Weighted clusters for a compass-type model on a four-coordinated tetragonal net, K = (1, 1)

Spins 1/2 with Pauli matrices σ = (X, Y, Z) sit on an infinite four-coordinated tetragonal net. Its 3D cell has eight sites (A1 to A8), and A5(−1,−1,1) is A5 shifted by (−1,−1,1) cells. Each cell's 16 bonds form two symmetry classes:
class 1, K₁ = 1: x-bonds A1–A3, A1–A4, A2–A5(−1,−1,1), A2–A8, A3–A6, A4–A6(0,0,1), A5–A7, A7–A8(1,1,0) (making chains)
class 2, K₂ = 1: y-bonds A1–A2, A1–A2(1,0,−1), A6–A7, A6–A7(−1,0,0); z-bonds A3–A5, A3–A5(0,−1,0), A4–A8, A4–A8(0,1,1) (making chains)
H = Σ K σᵞᵢσᵞⱼ counts each bond once. Here γ is the bond's own axis. Bound the ground-state energy per site, e.

Bounds are rounded outwards (lower ones down, upper ones up). Gaps and percentages come from the printed numbers.

Let k₁, k₂ be the means of ⟨σᵞσᵞ⟩ over each class. Then e = k₁ + k₂. A symmetry that permutes the bonds' axes permutes X, Y and Z with them, by a rotation that includes time reversal if the permutation is odd. A site's half of its bonds splits by axis into anticommuting sums, with norms (1, 1) at A1. Their squares add, so e ≥ −√(1² + 1²) ≥ −1.4143.

Any state bounds e from above. These repeat a unit along the given cell vectors, perhaps with commuting or disjoint gates on top, so that interval arithmetic can evaluate them on the infinite lattice.
optimized unit | repeated by | e ≤
eight unentangled spins | (1,0,0) (0,1,0) (0,0,1) | −1 + 10⁻⁶
eight spins with 16 commuting gates exp(−iθSᶻSᶻ), one a bond, in local axes | (1,0,0) (0,1,0) (0,0,1) | −1.1211
one 16-site cluster | (1,1,0) (1,−1,−1) (0,0,1) | −1.0892
one 16-site cluster joined by four 4-site gates | (1,0,0) (0,2,1) (0,0,1) | −1.1263

For Anderson's cluster bound, spread one cell's total couplings, 8 for k₁ and 8 for k₂, over the matching terms in a cluster, to make an operator W. Averaged over its symmetry copies, ⟨W⟩ = 8e in the ground state, so e ≥ λ/8 for its lowest eigenvalue λ. The weights can be tuned, and other terms added with weights that cancel over equivalent places, since neither changes that average. These are five of 36 clusters tried with tuned weights, each the best trade-off of bound and simplicity in its size range, except III, picked as a weaker contrast:
I, a class-1 bond with four of its six neighbours: A1, A3, A4, A6, A2, A5
II, a class-1 bond with its six neighbours: A1, A3, A5(0,−1,0), A2(1,0,−1), A4, A6, A2, A5
III, an octagon: A1, A3, A5(0,−1,0), A3(0,−1,0), A6(0,−1,0), A4(0,−1,−1), A8, A4
IV, an octagon with three of its twelve neighbours: A1, A2, A8, A4(0,−1,−1), A6(0,−1,0), A3(0,−1,0), A5(0,−1,0), A3, A7(−1,−1,0), A4, A7(0,−1,0)
V, an octagon with four of its twelve neighbours: A1, A2, A8, A4(0,−1,−1), A6(0,−1,0), A7(0,−1,0), A5(0,−1,0), A3, A4, A3(0,−1,0), A2(1,0,−1), A7(−1,−1,0)

The table has certified lower bounds on e, with the number of free weights in brackets. The gap is from a row's best bound to the best trial state's energy, relative to that energy's magnitude, 1.1263.
cluster | sites | bonds by class | equal weights | tuned weights | added pair terms | added four-site terms | gap | seconds
I | 6 | 3+2 | −1.3582 | −1.3334 (1) | −1.3334 (4) | none free | 18% | 0.1
II | 8 | 4+4 | −1.2928 | −1.2697 (3) | −1.2697 (15) | not run | 13% | 0.1
III | 8 | 4+4 | −1.4143 | none free | −1.4143 (5) | −1.4143 (9) | 26% | 0.4
IV | 11 | 7+7 | −1.2443 | −1.2258 (12) | −1.2239 (135) | not run | 8.7% | 21
V | 12 | 8+8 | −1.2054 | none free | −1.2054 (3) | not run | 7.0% | 0.8
The 6 sites of I beat the 8 of III by 0.0809.

Number the sites of V from 1 to 12. Equal weights put 1 for k₁ on 1–8, 1–9, 2–3, 3–12, 4–5, 5–10, 6–7, 7–11; 1 for k₂ on 1–2, 1–11, 3–4, 3–9, 5–6, 5–12, 7–8, 7–10. Interval Cholesky factorization proves W ≥ −9.6427, so e ≥ −1.2054.

So −1.2054 ≤ e ≤ −1.1263, which is 0.1263 to 0.2054 below the unentangled state's −1. Diagonalizing 16 sites with periods (1,1,0) (1,−1,−1) (0,0,1) gives an uncertified −1.1883.
uncertified mean | optimum of cluster V | best trial state | difference × coefficient in e
k₁ | −0.6027 | −0.2554 | 0.3473
k₂ | −0.6027 | −0.8710 | −0.2683
The last column adds up to 0.0790, which differs from cluster V's gap of 0.0791 owing to rounding.

Retuning cluster IV, without added terms, at other values of K₂ gives these bounds, beside its uncertified means:
K₂ | e ≥ | k₁ | k₂
0.25 | −1.0106 | −0.99 | −0.09
0.5 | −1.0438 | −0.95 | −0.19
0.75 | −1.1079 | −0.85 | −0.34
1.25 | −1.4079 | −0.39 | −0.81
1.5 | −1.6230 | −0.28 | −0.90
2 | −2.0875 | −0.19 | −0.95
Used as a trial state at another K₂, the original ground state has energy e + (k₂)(K₂ − 1), which can't be below that row's bound. Since e ≤ −1.1263, K₂ = 2 gives k₂ ≥ (−2.0875 + 1.1263)/1 ≥ −0.962 and K₂ = 0.5 gives k₂ ≤ (−1.0438 + 1.1263)/(−0.5) ≤ −0.165.